A particle in a convex hexagon

The vertices are A(0, 0), B(10, 0), C(10, 1), D(4, 3), E(1, 3) and F(0, 1). Bound the lowest eigenvalue λ of the continuum −∇² with hard walls.

Bounds are rounded outwards (lower ones down, upper ones up), and mean energies are rounded up. Gaps and errors come from the printed bounds.

Each side has a linear function d that vanishes on it, and a point's distance from it is d/|∇d|.

side | function | length | value at (5/2, 3/2) | length/distance
AB | d₁ = y | 10 | 3/2 | 20/3
BC | d₂ = 10 − x | 1 | 15/2 | 2/15
CD | d₃ = 13 − x − 3y | 2√10 | 6 | 10/3
DE | d₄ = 3 − y | 3 | 3/2 | 2
EF | d₅ = 2x + 1 − y | √5 | 9/2 | 10/9
FA | d₆ = x | 1 | 5/2 | 2/5

The area is S = 23, the perimeter P = 23.5606, and the last column adds up to Q = 13.644. As d₁ + d₄ = 3, the inradius is R ≤ 3/(1 + 1) ≤ 1.500. With j = 2.4048255… the first zero of J₀, the classical inequalities for convex regions give:

name | inequality | bound
Hersch | λ ≥ (π/2R)² | 1.096
Makai | λ ≥ (πP/4S)² | 0.6472
Faber–Krahn | λ ≥ πj²/S | 0.7899
Pólya–Szegő | λ ≤ j²Q/2S | 1.716
Pólya | λ ≤ (πP/2S)² | 2.590

Next, |∇ψ|² = (1/10)(∂xψ − 3∂yψ)² + (1/10)(3∂xψ + ∂yψ)². The longest chords in these directions are 1×(1, −3) (between E and (2, 0)) and (13/6)×(3, 1) (between A and (13/2, 13/6)). On a chord t×v, the squared derivative along v costs at least π²/t², so λ ≥ π²(1/10 + 18/845) ≥ 1.197.

Barta's bound is the infimum of −∇²φ/φ for a positive φ. With φ = d₁ d₂^0.9 d₃^0.1 d₄^0.9 d₅^0.2 d₆^0.8 that ratio is

0.09/d₂² + 0.9/d₃² + 0.09/d₄² + 0.8/d₅² + 0.16/d₆² + 0.6/(d₁d₃) + 1.8/(d₁d₄) + 0.4/(d₁d₅) − 0.18/(d₂d₃) + 0.72/(d₂d₅) + 1.44/(d₂d₆) − 0.54/(d₃d₄) − 0.04/(d₃d₅) + 0.16/(d₃d₆) − 0.36/(d₄d₅) − 0.64/(d₅d₆).

Exact Bernstein coefficients on 22 triangles show it to be at least 0.973. At (3.5, 1.6), where d = (1.6, 6.5, 4.7, 1.4, 6.4, 3.5), it is 0.9761. This bound is below Hersch's.

Crouzeix–Raviart elements prove λ₂ ≥ 2.12, so Temple's bound is mean − variance/(2.12 − mean). The trial states are d₁d₂d₃d₄d₅d₆ times a polynomial. The mean energy and variance below belong to the polynomial that is best for Temple, and Rayleigh's upper bound has its own.

degree | terms | mean | variance | Temple | Rayleigh | gap/Rayleigh | time
0 | 1 | 2.240 | 5.05 | no bound | 2.240 | – | 7 ms
1 | 3 | 1.683 | 0.948 | no bound | 1.615 | – | 10 ms
2 | 6 | 1.522 | 0.830 | 0.134 | 1.473 | 91% | 9 ms
4 | 15 | 1.4726 | 0.7137 | 0.370 | 1.423 | 74% | 20 ms
6 | 28 | 1.454 | 0.536 | 0.649 | 1.412 | 54% | 40 ms
8 | 45 | 1.448 | 0.436 | 0.799 | 1.4078 | 43% | 50 ms

Lehmann–Goerisch with 851 quintic finite-element functions gives 1.404866 ≤ λ ≤ 1.404868. Measured from the latter, Temple's error at degree 8 is about 210 times Rayleigh's. At D, with 161.6°, ψ grows as r^1.11, but these polynomials as r².